Error bounds on the dipole moment μ_y of methylenephosphorane

Methylenephosphorane, CH₅P, has the SMILES C=[PH3], whose order numbers its heavy atoms. The conformer taken has these (x, y, z) in Å and their images under x → −x: C1 (0, −0.16, 1.06), P2 (0, 0.02, −0.59), H on C1 (−0.92, 0.04, 1.60), H on P2 (0, 1.23, −1.38), H on P2 (−1.14, −0.59, −1.15). Ĥ is the Coulomb Hamiltonian of 14 electrons (12 more are frozen) in 10 orbitals: 6a′² 7a′² 2a″² 8a′² 9a′² 3a″² 10a′² of Hartree–Fock (RHF) in cc-pVDZ, and the lowest 3 of the 6 virtual combinations closest to the STO-3G space. Its rounded integrals define a finite-basis problem, not the continuum one. Energies are in mEh, with totals counted from E(RHF) = −381.417 Eh. The Fock levels are 6a′ −974 (44% on P2), 7a′ −798 (43% on H), 2a″ −601 (50% on H), 8a′ −561 (48% on H), 9a′ −520, 3a″ −508 (57% on H), 10a′ −281 (80% on C1), 11a′ 386 (46% on P2), 4a″ 410 (52% on P2) and 12a′ 424. Percentages are uncertified weights of orbitals on atoms (all H together) and, below, of vectors in excitations i → a of the RHF determinant (only the largest are listed).

ψ is the lowest of 2528 ¹A′ states (in Cs), and A is the dipole moment μ_y, Σqy over all charges q, about the centre of nuclear charge (in D). Operators are projected on these states. Enclose ⟨A⟩ in ψ from the means E, a and standard deviations σ, Δ of Ĥ, A in trial states φ: the normalized Møller–Plesset wavefunctions through a given order. A sharp floor under the second level may be used. Bounds are rounded outwards. Widths are taken from the printed bounds; other table entries, intermediate steps and diagnostics use unrounded values.

As an exception, ratios quoted in the text come from the printed numbers. Bounds on sin θ and the margin after ± are rounded up, and the worst-case cos θ down.

The one-electron matrix of A has the rounded eigenvalues −5.92, −2.7, −1.5, −0.41, 0.14, 0.21, 2.18, 2.76, 2.81, 2.97, and the frozen electrons add −0.60. Filling the unrounded ones from either end with 7 pairs gives A₋ = −16.6 ≤ A ≤ A₊ = 20.8. Shell by shell, RHF gives −0.599 (frozen electrons) + 2×0.127 (6a′) − 2×0.078 (7a′) + 2×1.140 (2a″) − 2×2.135 (8a′) + 2×0.466 (9a′) + 2×0.629 (3a″) + 2×0.417 (10a′) ≈ 0.53. The determinant's Δ² = 2×1.89² (8a′ → 11a′) + 2×1.54² (10a′ → 11a′) + 2×1.20² (2a″ → 4a″) + 2×0.931² (3a″ → 4a″) + 2×0.878² (9a′ → 12a′) + 2×0.599² (8a′ → 12a′) + … ≈ 4.39², and its σ² = 241² is 8.1% 8a′² → 11a′², 6.7% 2a″² → 4a″² and 5.9% 10a′² → 11a′². The second ¹A′ level (82% 10a′ → 11a′), rounded down, is β = 368. A verified Cholesky factorization of Ĥ − β plus a rank-one term proves that only ψ lies below it (this step needs the whole matrix, and is not timed below).

Write ψ = φ cos θ + χ sin θ, with χ ⊥ φ. Any admixture of levels above β adds to the spread of φ's energy, so (Temple, Eckart) tan θ ≤ σ/(β − E), which for order 1 is 80.14/(368 + 37.4): at worst, sin θ = 0.1940 and cos θ = 0.9810. If B ⪰ 0 has mean b in φ, Cauchy–Schwarz gives ⟨B⟩ ≥ ⟨ψ|B|φ⟩²/b ≥ (b cos θ − Δ sin θ)²/b for a positive bracket (Weinhold). Here a = 0.52 and Δ = 4.180. For B = A + 16.6 the bracket is 17.12×0.9810 − 4.180×0.1940 = 15.98, so ⟨A⟩ ≥ −16.6 + 15.98²/17.12 ≈ −1.7. For B = 20.8 − A the bracket is 20.28×0.9810 − 4.180×0.1940 = 19.08, so ⟨A⟩ ≤ 20.8 − 19.08²/20.28 ≈ 2.9. Without Δ, the bound a ± (A₊ − A₋) sin θ = 0.52 ± 7.26 is 3.2 times as wide.

The same steps for each trial state, with the milliseconds taken to find it, give:
φ | dimension | ms | E | σ | a | Δ | sin θ ≤ | lower | upper
RHF | 1 | <0.1 | 0.0 | 241 | 0.53 | 4.39 | 0.548 | −8.3 | 10.4
order 1 | 136 | 5 | −37.4 | 80.1 | 0.52 | 4.18 | 0.194 | −1.7 | 2.9
order 2 | 1528 | 9 | −41.6 | 31.8 | 0.50 | 4.12 | 0.0776 | −0.3 | 1.3
order 3 | 2528 | 13 | −42.2 | 13.5 | 0.50 | 4.10 | 0.0330 | 0.20 | 0.79
order 4 | 2528 | 17 | −42.3 | 5.86 | 0.49 | 4.09 | 0.0143 | 0.37 | 0.62
order 6 | 2528 | 23 | −42.3 | 1.13 | 0.492 | 4.09 | 0.00277 | 0.469 | 0.515
order 8 | 2528 | 29 | −42.3 | 0.227 | 0.4915 | 4.09 | 0.000555 | 0.4869 | 0.4961

The RHF value, 0.53352, is first excluded by order 6, and order 8 proves that correlation in this space lowers ⟨A⟩ by 0.0374 to 0.0467 D. ⟨A⟩ is positive, as order 3 is the first to prove. The width at order 8 is 22% of 0.0421, the distance from RHF's 0.5335 to the uncertified true 0.4914.

Diagonalization (uncertified) gives E₀ = −42.31 and ⟨A⟩ = 0.49138, and locates the slack. For some of the trial states, the table compares the bound on sin θ that an exact E₀ would allow with the true value, and then shows what the error χ is made of and how much it changes ⟨A⟩:
φ | E − E₀ | Eckart's √((E − E₀)/(β − E₀)) | true sin θ | χ | unsigned cosine of χ and (A − a)φ | linear term, sin 2θ ⟨χ, Aφ⟩ | ⟨A⟩ − a
order 1 | 4.9 | 0.11 | 0.065 | 79% doubles | 0.057 | −0.031 | −0.033
order 2 | 0.76 | 0.043 | 0.026 | 66% doubles | 0.060 | −0.013 | −0.013
order 3 | 0.13 | 0.018 | 0.011 | 55% doubles | 0.064 | −0.0057 | −0.0058
order 4 | 0.024 | 0.0077 | 0.0047 | 49% doubles | 0.071 | −0.0027 | −0.0027
order 6 | 0.00088 | 0.0015 | 0.00091 | 41% doubles | 0.086 | −0.00064 | −0.00064

At order 2, the bound on sin θ is 3.0 times the truth: it allows for an error only 410 above E₀, while the root-mean-square excitation is 1230. For order 2, (A − a)φ is 97% singles and χ mainly doubles, and taking the two as parallel overstates the linear term 17-fold.

With order 8's sin θ ≤ 0.000555, other observables are bounded too:
observable | range | RHF | a | Δ | lower | upper
C1–P2 midpoint density, the density of all electrons halfway between those nuclei (in a₀⁻³) | [0.001, 0.215] | 0.2102 | 0.209740 | 0.0218 | 0.209715 | 0.209764
electron repulsion, Σ1/r_ij over pairs of the 14 active electrons (in Eh) | [26.05, 33.32] | 28.7432 | 28.6735 | 1.07 | 28.6723 | 28.6748

Varying C1–P2 (moving its two sides rigidly), with new orbitals, order 8 gives:
C1–P2 | β − E | σ | sin θ ≤ | range | a | Δ | lower | upper
1.40 Å | 490 | 0.166 | 0.000339 | [−17, 20.3] | 0.4194 | 4.23 | 0.4165 | 0.4223
1.66 Å | 410 | 0.227 | 0.000555 | [−16.6, 20.8] | 0.4915 | 4.09 | 0.4869 | 0.4961
1.90 Å | 299 | 0.342 | 0.00115 | [−14.8, 21] | 0.556 | 3.65 | 0.547 | 0.565
2.20 Å | 159 | 1.14 | 0.00713 | [−14.2, 20.1] | 0.62 | 3.56 | 0.57 | 0.68
2.70 Å | 79 | 3.51 | 0.0444 | [−14.5, 19.3] | 0.38 | 4.19 | −0.02 | 0.79

So ⟨A⟩ rises at each step up to 2.20 Å.